Five particles on a line with contact forces, of masses 5, 5, 5, 5 and 1

In the 1D continuum (ħ = 1), five particles with masses 5, 5, 5, 5 and 1 have
H = p₁²/10 + p₂²/10 + p₃²/10 + p₄²/10 + p₅²/2 + δ(x₁₂) + δ(x₁₃) − 4δ(x₁₄) − 3δ(x₁₅) + δ(x₂₃) − 4δ(x₂₄) − 3δ(x₂₅) − 4δ(x₃₄) − 3δ(x₃₅) − 2δ(x₄₅).
E is the bottom of the spectrum at zero total momentum, with no exchange symmetry imposed. Here xᵢⱼ = xᵢ − xⱼ.

Final and intermediate bounds are rounded outwards (lower ones down, upper ones up). Percentage gaps come from the printed bounds.

1. Pairs. If the momentum k is conjugate to a separation x, the lowest level of ak² − gδ(x) is −g²/(4a). A sum of such terms is at least the sum of their minima, and repulsions can be dropped. If each particle splits its kinetic energy equally among its attractive pairs, they get a = 0.075, 0.175, 0.075, 0.175, 0.075, 0.175, 0.15, and E ≥ −(3·16/0.075 + 3·9/0.175 + 4/0.15)/4 = −4310/21 ≥ −205.24.

2. Local energy. The kinks of ψ = exp(−(5/6)(−3|x₁₂| − 3|x₁₃| + 12|x₁₄| + 3|x₁₅| − 3|x₂₃| + 12|x₂₄| + 3|x₂₅| + 12|x₃₄| + 3|x₃₅| + 2|x₄₅|)) cancel every δ. With the particles in a given order, ψ decays along each gap at a rate that sums the coefficients across it. Let Q = Σ (change of rate at a particle)²/(its mass). With rates in units of 5/6, Hψ/ψ = −(25/72)Q. Up to symmetry the orders are
12345: rates 9, 24, 45, 11; Q = 9²/5 + 15²/5 + 21²/5 + 34²/5 + 11² = 501.6
12354: rates 9, 24, 45, 38; Q = 9²/5 + 15²/5 + 21²/5 + 7² + 38²/5 = 487.2
12435: rates 9, 24, 14, 11; Q = 9²/5 + 15²/5 + 10²/5 + 3²/5 + 11² = 204
12453: rates 9, 24, 14, 9; Q = 9²/5 + 15²/5 + 10²/5 + 5² + 9²/5 = 122.4
12534: rates 9, 24, 23, 38; Q = 9²/5 + 15²/5 + 1² + 15²/5 + 38²/5 = 396
12543: rates 9, 24, 23, 9; Q = 9²/5 + 15²/5 + 1² + 14²/5 + 9²/5 = 117.6
14235: rates 9, 23, 14, 11; Q = 9²/5 + 14²/5 + 9²/5 + 3²/5 + 11² = 194.4
14253: rates 9, 23, 14, 9; Q = 9²/5 + 14²/5 + 9²/5 + 5² + 9²/5 = 112.8
15234: rates 9, 14, 23, 38; Q = 9²/5 + 5² + 9²/5 + 15²/5 + 38²/5 = 391.2
41235: rates 38, 23, 14, 11; Q = 38²/5 + 15²/5 + 9²/5 + 3²/5 + 11² = 472.8
By Barta's inequality the worst order, 12345, gives E ≥ −(25/72)·501.6 = −1045/6 ≥ −174.17.

3. The same ψ as a trial state. An order's weight is its relative multiplicity (1 unless marked) over the product of its rates:
Σ weights = 1/106920 + 1/369360 + 1/33264 + 1/27216 + 1/188784 + 1/44712 + 1/31878 + 1/26082 + 1/110124 + 1/134596 = 79/409860 ≤ 0.00019275,
Σ weights·Q = 501.6/106920 + 487.2/369360 + 204/33264 + 122.4/27216 + 396/188784 + 117.6/44712 + 194.4/31878 + 112.8/26082 + 391.2/110124 + 472.8/134596 ≥ 0.038856,
so E ≤ −(25/72)·0.038856/0.00019275 ≤ −69.99.

Result: −174.17 ≤ E ≤ −69.99. Relative to the trial state's total binding, 69.99, the gaps are 193% (equal shares) and 149% (local energy). Orders equivalent to 12345 hold 4.9% of ψ², and those equivalent to 14253, with the largest weight, hold 19.9%.

The same argument bounds each pair of fragments. Their largest Q (0 for one without attraction) add up to one of these values, each shown for one split:
2345 and 1: 12²/5 + 18²/5 + 22²/5 + 8² = 254.4
1235 and 4: 3²/5 + 3²/5 + 9²/5 + 9² = 100.8
1234 and 5: 6²/5 + 12²/5 + 18²/5 + 36²/5 = 360
345 and 12: 15²/5 + 10²/5 + 5² = 90
234 and 15: 9²/5 + 15²/5 + 24²/5 + 3²/5 + 3² = 187.2
123 and 45: 2²/5 + 2² = 4.8
So the break-up threshold is at least −(25/72)·360 = −125, which is too low for −69.99 to prove binding.

Second case. Five particles with masses 5, 5, 5, 5 and 1 have
H = p₁²/10 + p₂²/10 + p₃²/10 + p₄²/10 + p₅²/2 − δ(x₁₂) − δ(x₁₃) − δ(x₁₄) − δ(x₁₅) − δ(x₂₃) − δ(x₂₄) − δ(x₂₅) − δ(x₃₄) − 3δ(x₃₅) − 3δ(x₄₅).

1. Pairs. If each particle splits its kinetic energy equally among its pairs, they get a = 0.05, 0.05, 0.05, 0.15, 0.05, 0.05, 0.15, 0.05, 0.15, 0.15, and E ≥ −(6/0.05 + 2/0.15 + 2·9/0.15)/4 = −190/3 ≥ −63.34.

2. Local energy. The kinks of ψ = exp(−(5/6)(3|x₁₂| + 3|x₁₃| + 3|x₁₄| + |x₁₅| + 3|x₂₃| + 3|x₂₄| + |x₂₅| + 3|x₃₄| + 3|x₃₅| + 3|x₄₅|)) cancel every δ. With rates in units of 5/6, Hψ/ψ = −(25/72)Q. Up to symmetry, with relative multiplicities marked ×, the orders are
12345 (×2): rates 10, 14, 14, 8; Q = 10²/5 + 4²/5 + 6²/5 + 8² = 94.4
12354 (×2): rates 10, 14, 14, 12; Q = 10²/5 + 4²/5 + 2² + 12²/5 = 56
12534 (×2): rates 10, 14, 18, 12; Q = 10²/5 + 4²/5 + 4² + 6²/5 + 12²/5 = 75.2
13245 (×2): rates 10, 16, 14, 8; Q = 10²/5 + 6²/5 + 2²/5 + 6²/5 + 8² = 99.2
13254 (×2): rates 10, 16, 14, 12; Q = 10²/5 + 6²/5 + 2²/5 + 2² + 12²/5 = 60.8
13425 (×2): rates 10, 16, 16, 8; Q = 10²/5 + 6²/5 + 8²/5 + 8² = 104
13452 (×2): rates 10, 16, 16, 10; Q = 10²/5 + 6²/5 + 6² + 10²/5 = 83.2
13524 (×2): rates 10, 16, 16, 12; Q = 10²/5 + 6²/5 + 4²/5 + 12²/5 = 59.2
13542: rates 10, 16, 16, 10; Q = 10²/5 + 6²/5 + 6²/5 + 10²/5 = 54.4
15234 (×2): rates 10, 16, 18, 12; Q = 10²/5 + 6² + 2²/5 + 6²/5 + 12²/5 = 92.8
15324 (×2): rates 10, 16, 16, 12; Q = 10²/5 + 6² + 4²/5 + 12²/5 = 88
31245 (×2): rates 12, 16, 14, 8; Q = 12²/5 + 4²/5 + 2²/5 + 6²/5 + 8² = 104
31254 (×2): rates 12, 16, 14, 12; Q = 12²/5 + 4²/5 + 2²/5 + 2² + 12²/5 = 65.6
31425 (×2): rates 12, 16, 16, 8; Q = 12²/5 + 4²/5 + 8²/5 + 8² = 108.8
31524: rates 12, 16, 16, 12; Q = 12²/5 + 4²/5 + 4²/5 + 12²/5 = 64
34125 (×2): rates 12, 18, 16, 8; Q = 12²/5 + 6²/5 + 2²/5 + 8²/5 + 8² = 113.6
By Barta's inequality the worst order, 34125, gives E ≥ −(25/72)·113.6 = −355/9 ≥ −39.45.

3. The same ψ as a trial state.
Σ weights = 2/15680 + 2/23520 + 2/30240 + 2/17920 + 2/26880 + 2/20480 + 2/25600 + 2/30720 + 1/25600 + 2/34560 + 2/30720 + 2/21504 + 2/32256 + 2/24576 + 1/36864 + 2/27648 ≤ 0.0012036,
Σ weights·Q = 188.8/15680 + 112/23520 + 150.4/30240 + 198.4/17920 + 121.6/26880 + 208/20480 + 166.4/25600 + 118.4/30720 + 54.4/25600 + 185.6/34560 + 176/30720 + 208/21504 + 131.2/32256 + 217.6/24576 + 64/36864 + 227.2/27648 ≥ 0.10365,
so E ≤ −(25/72)·0.10365/0.0012036 ≤ −29.90.

Result: −39.45 ≤ E ≤ −29.90. Relative to the trial state's total binding, 29.90, the gaps are 112% (equal shares) and 31.9% (local energy). Orders equivalent to 34125 hold 6.0% of ψ², and those equivalent to 12345, with the largest weight, hold 10.6%.

The same argument bounds each pair of fragments. Their largest Q add up to one of these values, each shown for one split:
2345 and 1: 9²/5 + 3²/5 + 5²/5 + 7² = 72
1245 and 3: 9²/5 + 1²/5 + 5²/5 + 5² = 46.4
1234 and 5: 9²/5 + 3²/5 + 3²/5 + 9²/5 = 36
345 and 12: 6²/5 + 6² + 3²/5 + 3²/5 = 46.8
245 and 13: 6²/5 + 2²/5 + 4² + 3²/5 + 3²/5 = 27.6
234 and 15: 6²/5 + 6²/5 + 1²/5 + 1² = 15.6
125 and 34: 4²/5 + 2²/5 + 2² + 3²/5 + 3²/5 = 11.6
124 and 35: 6²/5 + 6²/5 + 3²/5 + 3² = 25.2
So the break-up threshold is at least −(25/72)·72 = −25, and the cluster is bound by at least 4.9.